13 + 6 unequal charges on the sphere S² with the Coulomb repulsion 1/r

19 classical particles lie on the unit sphere in ℝ³: 13 of kind A with charge q = 1 and 6 of kind B with charge q = 4. A pair at chord distance r has the energy qq′ times 1/r. Enclose the lowest total energy E₀.

Bounds are rounded outwards (lower ones down, upper ones up). Unless stated otherwise, gaps come from the printed bounds.

With t = x·y = 1 − r²/2, two unit charges have f(t) = 1/(2 − 2t)^(1/2). The zonal polynomials of S² are P₁ = t, P₂ = (3t² − 1)/2, P₃ = (5t³ − 3t)/2, P₄ = (35t⁴ − 30t² + 3)/8, … By the addition theorem, Σ_ij z_i z_j P_k(t_ij) ≥ 0 for any weights z.

First take z = q. Then any h = Σ c_k P_k ≤ f with c₁, c₂, … ≥ 0 gives E₀ ≥ [1369c₀ − 109h(1)]/2, as Σq = 37 and Σq² = 109. That is the Delsarte–Yudin problem for M = 1369/109 ≈ 12.56 equal particles. If their low multipoles vanished, a particle's partners would have Σ t^j = M⟨t^j⟩ − 1, with the uniform average ⟨t^j⟩, that is −1, 3.1865, −1, 1.5119, −1, 0.7942, … The best h of degree m touches f at the nodes t of their Gauss or Radau rule, with weights w, and proves 54.5 Σ w f. The table uses the unrounded t and w.
m | t (w) | f(t) | lower bound
1 | −0.087 (11.56) | 0.6784 | 427.3
2 | −1 (2.81), 0.207 (8.75) | 0.5000, 0.7941 | 455.2
3 | −0.636 (5.44), 0.402 (6.12) | 0.5529, 0.9143 | 468.8
4 | −1 (1.09), −0.430 (5.33), 0.465 (5.14) | 0.5000, 0.5912, 0.9664 | 472.05
5 | −0.931 (1.54), −0.384 (5.02), 0.472 (5) | 0.5089, 0.6011, 0.9729 | 472.30

A single h touches f at the same t for all pairs, whatever their charges. Instead give pairs of the kinds a and b their own h_ab = c_ab + Σ G_k[a, b] P_k ≤ f. If the matrices G_k are positive semidefinite, each multipole term T_k = ½ Σ_ij q_i q_j G_k[a_i, a_j] P_k(t_ij) is nonnegative, and E is a constant plus Σ_pairs qq′(f − h_ab) + Σ T_k. A certificate of degree 4, checked in interval arithmetic, is
h_AA = 0.85239 + 0.6268 P₁ + 0.4168 P₂ + 0.2594 P₃ + 0.1169 P₄
h_AB = 0.83991 + 0.5504 P₁ + 0.3124 P₂ + 0.1453 P₃ + 0.0433 P₄
h_BB = 0.81616 + 0.4834 P₁ + 0.2342 P₂ + 0.0832 P₃ + 0.0161 P₄
The G_k pass an exact positivity test, with determinants 5.5×10⁻⁵, 2.1×10⁻⁵, 0.00047, 7.2×10⁻⁶. The constant is qq′c_ab for each pair, less ½q² Σ_k G_k[a, a] for each particle:
E₀ ≥ 78 × 0.85239 + 312 × 0.83991 + 240 × 0.81616 − 6.5 × 1.4199 − 48 × 0.8169 = 475.97619.

Semidefinite programs give the best certificates. The middle columns are the dual optimum's nearest shell with at least 0.05 partners, as t (partners), and are uncertified.
degree | A around A | A around B | B around B | lower bound | seconds
1 | 0.025 (12) | −0.061 (13) | −0.155 (5) | 427.9 | 0.04
2 | 0.363 (9.98) | 0.241 (9.2) | 0.099 (4.04) | 456.4 | 0.07
4 | 0.701 (5.33) | 0.507 (5.21) | 0.27 (2.92) | 476.01 | 0.1
5 | 0.764 (3.73) | 0.534 (5.31) | 0.253 (2.81) | 477.95 | 0.1
7 | 0.786 (2.19) | 0.574 (5.79) | 0.269 (1.8) | 479.047 | 0.2
12 | 0.78 (1.91) | 0.589 (5.77) | 0.298 (1.22) | 479.307 | 0.4
20 | 0.78 (1.91) | 0.589 (5.77) | 0.297 (1.22) | 479.308 | 0.96

The best of 800 numerical descents (point group C2) has its nearest pairs in these ranges (up to four in a row).
pairs | t (partners) | energy of all such pairs
A around A | 0.82 to 0.75 (2.31), 0.49 to 0.37 (1.23), 0.29 to 0.27 (0.62), 0.12 to 0.07 (0.92) | 65.442
A around B | 0.64 to 0.46 (5), 0.12 to −0.04 (3), −0.38 to −0.45 (1.33), −0.56 to −0.62 (2.33) | 249.558
B around B | 0.3 to 0.29 (2), −0.18 (0.33), −0.29 to −0.3 (1.33), −0.71 (0.33) | 164.567
So 479.308 ≤ E₀ ≤ 479.567. Relative to the correlation energy (the 150.4 saved over random positions), the gap is 4.8% with a single h of degree 5, and with matrices 34% at degree 1, 15% at 2, 2.4% at 4, 1.1% at 5, 0.35% at 7, 0.17% at 12 and 0.17% at 20.

From unrounded values, the last gap comes from f − h on AB pairs (20%), T₂ (18%), f − h on AA pairs (16%), T₅ (13%) and other terms, each no larger (33% in all). In the degree-20 certificate, the top eigenvectors of G₁, G₂, …, times the charges, weight a B 3.34, 2.72, 1.98, 1.19, 0.35, −0.47, −1.19, −1.74 times as much as an A, against the charge ratio 4.